Order of two Bloch levels at Γ in a body-centred tetragonal lattice with space group I4̄2d

A particle in the infinite continuum has H = −∇² + V, with

V = 0.6 C₁ + 2.5 C₂ − 0.6 C₃
C₁ = cos x cos z + cos x sin z + cos y cos z − cos y sin z
C₂ = sin x sin y sin 2z
C₃ = cos x cos 3z − cos x sin 3z + cos y cos 3z + cos y sin 3z

The coordinates are the phases bᵢ·r of the conventional cell's reciprocal basis, so ∇² = ∂x² + ∂y² + 0.25∂z², with energies in units of ħ²b₁²/2m. Reciprocal vectors G = (h, j, l) have integer entries with h + j + l even, and |G|² = h² + j² + 0.25l².

At Bloch vector k = (0, 0, 0), sector A is even under (x, y, z) → (−x, y + π, −z + π/2), and odd under (−y, −x + π, z + π/2). Sector B is even under (y, −x, −z), and odd under (−y, −x + π, z + π/2). Bound their lowest levels, E_A and E_B, and Δ = E_B − E_A.

Bounds are rounded outwards (lower ones down, upper ones up). Percentages, and bounds on Δ for this V, come from the printed numbers.

Term by term V ≥ −(0.6×4 + 2.5×1 + 0.6×4) = −7.3, and subdividing the cell proves V ≥ v = −3.03.

Sector A has symmetrized waves of kinetic energy 1, 1.25, 2, …, of which 14 are needed.

function | kinetic energy t | mean square
f₁ = sin 2z | 1 | 1/2
f₂ = cos x cos z + cos x sin z − cos y cos z + cos y sin z | 1.25 | 1
f₃ = sin x sin y | 2 | 1/4
f₄ = cos x cos 3z − cos x sin 3z − cos y cos 3z − cos y sin 3z | 3.25 | 1
f₅ = cos 2x − cos 2y | 4 | 1
f₆ = cos 2x sin 2z + cos 2y sin 2z | 5 | 1/2
f₇ = cos(2x + y) cos z − cos(2x − y) sin z − cos(x + 2y) sin z − cos(x − 2y) cos z | 5.25 | 1
f₈ = cos(2x + y) sin z − cos(2x − y) cos z + cos(x + 2y) cos z + cos(x − 2y) sin z | 5.25 | 1
f₉ = sin x sin y cos 4z | 6 | 1/8
f₁₀ = cos x cos y sin 4z | 6 | 1/8
f₁₁ = cos(2x + y) cos 3z + cos(2x − y) sin 3z + cos(x + 2y) sin 3z − cos(x − 2y) cos 3z | 7.25 | 1
f₁₂ = cos(2x + y) sin 3z + cos(2x − y) cos 3z − cos(x + 2y) cos 3z + cos(x − 2y) sin 3z | 7.25 | 1
f₁₃ = cos x cos 5z + cos x sin 5z − cos y cos 5z + cos y sin 5z | 7.25 | 1
f₁₄ = cos 2x cos 4z − cos 2y cos 4z | 8 | 1/2

C₁f₁ = (1/2) f₂ − (1/2) f₄
C₂f₁ = (1/2) f₃ − (1/2) f₉
C₃f₁ = −(1/2) f₂ + (1/2) f₁₃
Vf₁ = 0.6 f₂ + 1.25 f₃ − 0.3 f₄ − 1.25 f₉ − 0.3 f₁₃
C₁f₂ = f₁ + (1/2) f₅ + (1/2) f₆
C₂f₂ = −(1/8) f₇ − (1/8) f₈ + (1/8) f₁₁ − (1/8) f₁₂
C₃f₂ = −f₁ − (1/2) f₆ + 2 f₁₀ + (1/2) f₁₄
Vf₂ = 1.2 f₁ + 0.3 f₅ + 0.6 f₆ − 0.3125 f₇ − 0.3125 f₈ − 1.2 f₁₀ + 0.3125 f₁₁ − 0.3125 f₁₂ − 0.3 f₁₄

So f₁ has energy θ = 1, and squared couplings (after normalization) w₂ = 0.6²×2 = 0.72, w₃ = 1.25²/2 = 0.78125, w₄ = 0.3²×2 = 0.18, w₉ = 1.25²/4 = 0.390625 and w₁₃ = 0.3²×2 = 0.18. Orthogonal to f₁ and f₂, H ≥ t + v ≥ 2 − 3.03 = −1.03. So E = −1.44 is a lower bound if the Schur complement of H − E on f₁ and f₂ is nonnegative. Each other function lowers that by at most the product of its couplings over t + v − E, which leaves 1/2 × [[a, b], [b, c]], with
a = 2.44 − 0.78125/0.41 − 0.18/1.66 − 0.390625/4.41 − 0.18/5.66 ≥ 0.305
c = 5.38 − 0.18/2.41 − 0.36/3.41 − 0.390625/3.66 − 0.36/4.41 − 0.390625/5.66 − 0.09/6.41 ≥ 4.928
b = 1.2
As a > 0 and ac ≥ b², E_A ≥ −1.44. From above, f₁ + u f₂ has energy (1 + 2.4 u + 2.5 u²)/(1 + 2 u²), and u = −0.61 gives E_A ≤ 0.27.

Sector B starts at t = 1, 1.25, 2, …, of which 15 are needed.

function | t | mean square
g₁ = cos 2z | 1 | 1/2
g₂ = cos x cos z − cos x sin z + cos y cos z + cos y sin z | 1.25 | 1
g₃ = cos x cos y | 2 | 1/4
g₄ = cos x cos 3z + cos x sin 3z + cos y cos 3z − cos y sin 3z | 3.25 | 1
g₅ = cos 2x cos 2z + cos 2y cos 2z | 5 | 1/2
g₆ = cos(2x + y) cos z + cos(2x − y) sin z − cos(x + 2y) sin z + cos(x − 2y) cos z | 5.25 | 1
g₇ = cos(2x + y) sin z + cos(2x − y) cos z + cos(x + 2y) cos z − cos(x − 2y) sin z | 5.25 | 1
g₈ = cos x cos y cos 4z | 6 | 1/8
g₉ = sin x sin y sin 4z | 6 | 1/8
g₁₀ = cos x cos 5z − cos x sin 5z + cos y cos 5z + cos y sin 5z | 7.25 | 1
g₁₁ = cos 2x sin 4z − cos 2y sin 4z | 8 | 1/2
g₁₂ = cos 6z | 9 | 1/2
g₁₃ = cos(2x + y) cos 5z + cos(2x − y) sin 5z − cos(x + 2y) sin 5z + cos(x − 2y) cos 5z | 11.25 | 1
g₁₄ = cos(2x + y) sin 5z + cos(2x − y) cos 5z + cos(x + 2y) cos 5z − cos(x − 2y) sin 5z | 11.25 | 1
g₁₅ = cos 2x cos 6z + cos 2y cos 6z | 13 | 1/2

C₁g₁ = (1/2) g₂ + (1/2) g₄
C₂g₁ = (1/2) g₉
C₃g₁ = (1/2) g₂ + (1/2) g₁₀
Vg₁ = 0.3 g₄ + 1.25 g₉ − 0.3 g₁₀
C₁g₄ = g₁ + (1/2) g₅ + 2 g₈ + (1/2) g₁₁
C₂g₄ = −(1/8) g₆ + (1/8) g₇ + (1/8) g₁₃ − (1/8) g₁₄
C₃g₄ = 2 g₃ + g₁₂ + (1/2) g₁₅
Vg₄ = 0.6 g₁ − 1.2 g₃ + 0.3 g₅ − 0.3125 g₆ + 0.3125 g₇ + 1.2 g₈ + 0.3 g₁₁ − 0.6 g₁₂ + 0.3125 g₁₃ − 0.3125 g₁₄ − 0.3 g₁₅

Here θ = 1, and w₄ = 0.3²×2 = 0.18, w₉ = 1.25²/4 = 0.390625 and w₁₀ = 0.3²×2 = 0.18. Keeping g₁ and g₄, with E = −1.79 below 1.25 − 3.03:
a = 2.79 − 0.390625/4.76 − 0.18/6.01 ≥ 2.677
c = 10.08 − 0.72/0.76 − 0.09/3.76 − 0.390625/4.01 − 0.36/4.76 − 0.09/6.76 − 0.36/7.76 − 0.390625/10.01 − 0.09/11.76 ≥ 8.829
b = 0.6
As a > 0 and ac ≥ b², E_B ≥ −1.79. From above, g₁ + u g₄ has energy (1 + 1.2 u + 6.5 u²)/(1 + 2 u²), and u = −0.13 gives E_B ≤ 0.93.

So far −2.06 ≤ Δ ≤ 2.37, which leaves the order open. Now let P project on a sector's n functions of least kinetic energy, listed above or not. Ritz's upper bound ignores the rest. Schur's lower bound keeps the couplings to them, but lowers V to −3.03 among them. Aronszajn's lowers W = V + 3.03 ≥ 0 to WP(PWP)⁻¹PW, and also bounds the second level, which Temple's inequality needs.

sector | n | Ritz (upper) | Schur | Aronszajn | Temple | (upper − best lower)/splitting | time
A | 1 | 1.00 | −2.11 | −1.81 | no bound | 325% | 4 ms
A | 3 | 0.03 | −0.39 | −0.33 | −2.49 | 42% | 4 ms
A | 8 | −0.05 | −0.22 | −0.20 | −0.53 | 17% | 4 ms
A | 18 | −0.1535 | −0.1563 | −0.1562 | −0.1716 | 0.31% | 5 ms
A | 41 | −0.15556 | −0.15571 | −0.15571 | −0.15714 | 0.017% | 7 ms
A | 96 | −0.15568655 | −0.15568684 | −0.15568684 | −0.15569275 | 3.4×10⁻⁵% | 17 ms
B | 1 | 1.00 | −1.79 | −1.79 | no bound | 323% | 3 ms
B | 3 | 0.92 | −0.17 | −0.01 | no bound | 108% | 3 ms
B | 7 | 0.80 | 0.61 | 0.63 | no bound | 20% | 4 ms
B | 16 | 0.7112 | 0.7071 | 0.7073 | 0.4742 | 0.45% | 4 ms
B | 39 | 0.70822 | 0.70810 | 0.70810 | 0.69533 | 0.014% | 7 ms
B | 86 | 0.70811849 | 0.70811817 | 0.70811817 | 0.70805138 | 3.7×10⁻⁵% | 14 ms

Hence 0.86380472 ≤ Δ ≤ 0.86380533, and A is lower. Among all the levels at this k (uncertified), E_A is band 2 and E_B is band 5.

First-order perturbation theory gives Δ = 0, missing the splitting. Second order gives 1 − 0.72/0.25 − 0.78125/1 − 0.18/2.25 − 0.390625/5 − 0.18/6.25 ≈ −2.848 for A, which is provably too low, by about 312% of |Δ|. For B it gives 1 − 0.18/2.25 − 0.390625/5 − 0.18/6.25 ≈ 0.813, which is provably too high, by about 12% of |Δ|.

With λV in place of V, the two unrounded second-order sums predict Δ ≈ 3.661 λ².

λ | predicted | certified Δ
−1 | 3.66 | [0.863, 0.864]
0.25 | 0.229 | [0.153, 0.154]
0.5 | 0.915 | [0.408, 0.409]
1 | 3.66 | [0.863, 0.864]
2 | 14.6 | [1.40, 1.41]
4 | 58.6 | [2.37, 2.38]